Closed-form bounds for a C₁₃H₁₃ non-Kekulé triradical with one hexagon in the Hubbard model

The molecule is C₁₃H₁₃, with the SMILES [CH2]C=Cc1cc([CH2])cc(C=C[CH2])c1. Its 13 carbons, numbered in that order, have one π orbital each, and the 13 bonds are 1–2–…–7, 8–9–10–11–12, 4–13, 6–8 and 9–13. The Hamiltonian is H = −t Σ hᵢⱼ + U Σ nᵢ↑nᵢ↓, where hᵢⱼ = Σσ (c†ᵢσ cⱼσ + h.c.) hops along a bond. Here t = 1 and U = 3, so energies are in units of t.

We bracket E₀, the lowest energy of this finite lattice model with 13 π electrons, from the bond graph and its spectrum. Working figures are rounded, while bounds come from interval arithmetic.

Bounds are rounded outwards (lower ones down, upper ones up), and working figures to the nearest. Gaps and percentages come from the printed bounds.

The graph is bipartite, with the eight atoms 1, 3, 5, 7, 8, 10, 12 and 13 on one sublattice and five on the other, so by Lieb's theorem the ground state has spin 3/2. Its adjacency matrix A has three zero eigenvalues, and the others are ±x, where y = x² solves y⁵ − 13y⁴ + 62y³ − 136y² + 137y − 51 = 0. So x = 2.2835, 1.7321, 1.5687, 1.1510 and 1. Dropping the repulsion gives E₀ ≥ −2Σx ≥ −15.471.

At half filling the repulsion equals 1.5Σ(nᵢ − 1)². Shared equally among each atom's bonds, it leaves 13 dimers, whose lowest states are singlets at w/2 − √(w²/4 + 4), with w the mean of 3/degree over the two ends.

degrees | bonds | w | energy ≥
1 and 2 | 2 | 9/4 | −1.1697
1 and 3 | 1 | 2 | −1.2361
2 and 2 | 2 | 3/2 | −1.3861
2 and 3 | 8 | 5/4 | −1.4704

These add up to −18.1109, worse than dropping the repulsion. Give each atom all of its repulsion and half of each hop. Its d neighbours act as one orbital with hopping √d/2, so that star's lowest energy is 0.75 − √(0.5625 + d). With three of degree 1, seven of degree 2 and three of degree 3, E₀ ≥ −3×0.5000 − 7×0.8508 − 3×1.1375 = −10.8681.

Langer and Mattis's bound splits H − 9.75 by spin, into two copies of Tσ + 0.75Σsᵢ(nᵢσ − ½), where Tσ is one spin's hopping and sᵢ = 2nᵢ,−σ − 1 = ±1 is conserved. With s the diagonal matrix of those signs, each is at least −½tr√(A² + 0.5625 − 0.75(As + sA)). Changing sign on one sublattice reverses only the last term, so by concavity it can be dropped:
E₀ ≥ 9.75 − tr√(A² + 0.5625) ≈ 9.75 − 2(2.4035 + 1.8875 + 1.7388 + 1.3738 + 1.2500) − 3×0.75 = −9.8072, and the certified bound is E₀ ≥ −9.808.

For upper bounds, let the two spins fill the negative levels of −A with opposite staggered potentials ±Δ. At Δ = 1, with ω = √(x² + Δ²), each eigenvalue ±x contributes −x²/ω to the hopping energy and Δ/ω to the total staggered moment.

x | eigenvalues | ω | x²/ω | Δ/ω
2.2835 | 2 | 2.493 | 2.092 | 0.401
1.7321 | 2 | 2.000 | 1.500 | 0.500
1.5687 | 2 | 1.860 | 1.323 | 0.538
1.1510 | 2 | 1.525 | 0.869 | 0.656
1.0000 | 2 | 1.414 | 0.707 | 0.707
0.0000 | 3 | 1.000 | 0.000 | 1.000

The hopping energy is −12.982, and the moment per atom is m = 0.6618. Each atom's double occupancy is (1 − mᵢ²)/4, and uneven moments only lower the total, so this spin-density wave's repulsion is at most 9.75(1 − m²) ≈ 5.480, and E₀ ≤ −7.501. A self-consistent unrestricted determinant reaches −7.597, with |n↑ − n↓| = 0.82 (7), 0.78 (1, 12), 0.66 (3, 10), 0.65 (5, 8), 0.64 (13), 0.60 (2, 11) and 0.48 (4, 6, 9) on the atoms in brackets.

A product of singlets puts the six-electron ground state on the hexagon {4, 5, 6, 8, 9, 13} (at most −4.4333) and the two-electron one on 2–3 and 11–12 (1.5 − √6.25 = −1.0000 each), and leaves one electron on each of atoms 1, 7 and 10. The other five bonds average to zero, so E₀ ≤ −6.433.

With the unrestricted determinant, −9.808 ≤ E₀ ≤ −7.597, a gap of 29% of that state's binding energy from separate atoms. Redoing the closed-form constructions at other U gives:

U | E₀ ≥ | ≤ spin-density wave | ≤ product of singlets | gap to the best of these
0.5 | −14.276 | −13.944 | −10.806 | 2.4%
1 | −13.189 | −12.453 | −9.724 | 5.9%
2 | −11.320 | −9.696 | −7.881 | 17%
4 | −8.585 | −5.971 | −5.325 | 44%
8 | −5.534 | −3.177 | −2.992 | 74%
16 | −3.094 | −1.615 | −1.552 | 92%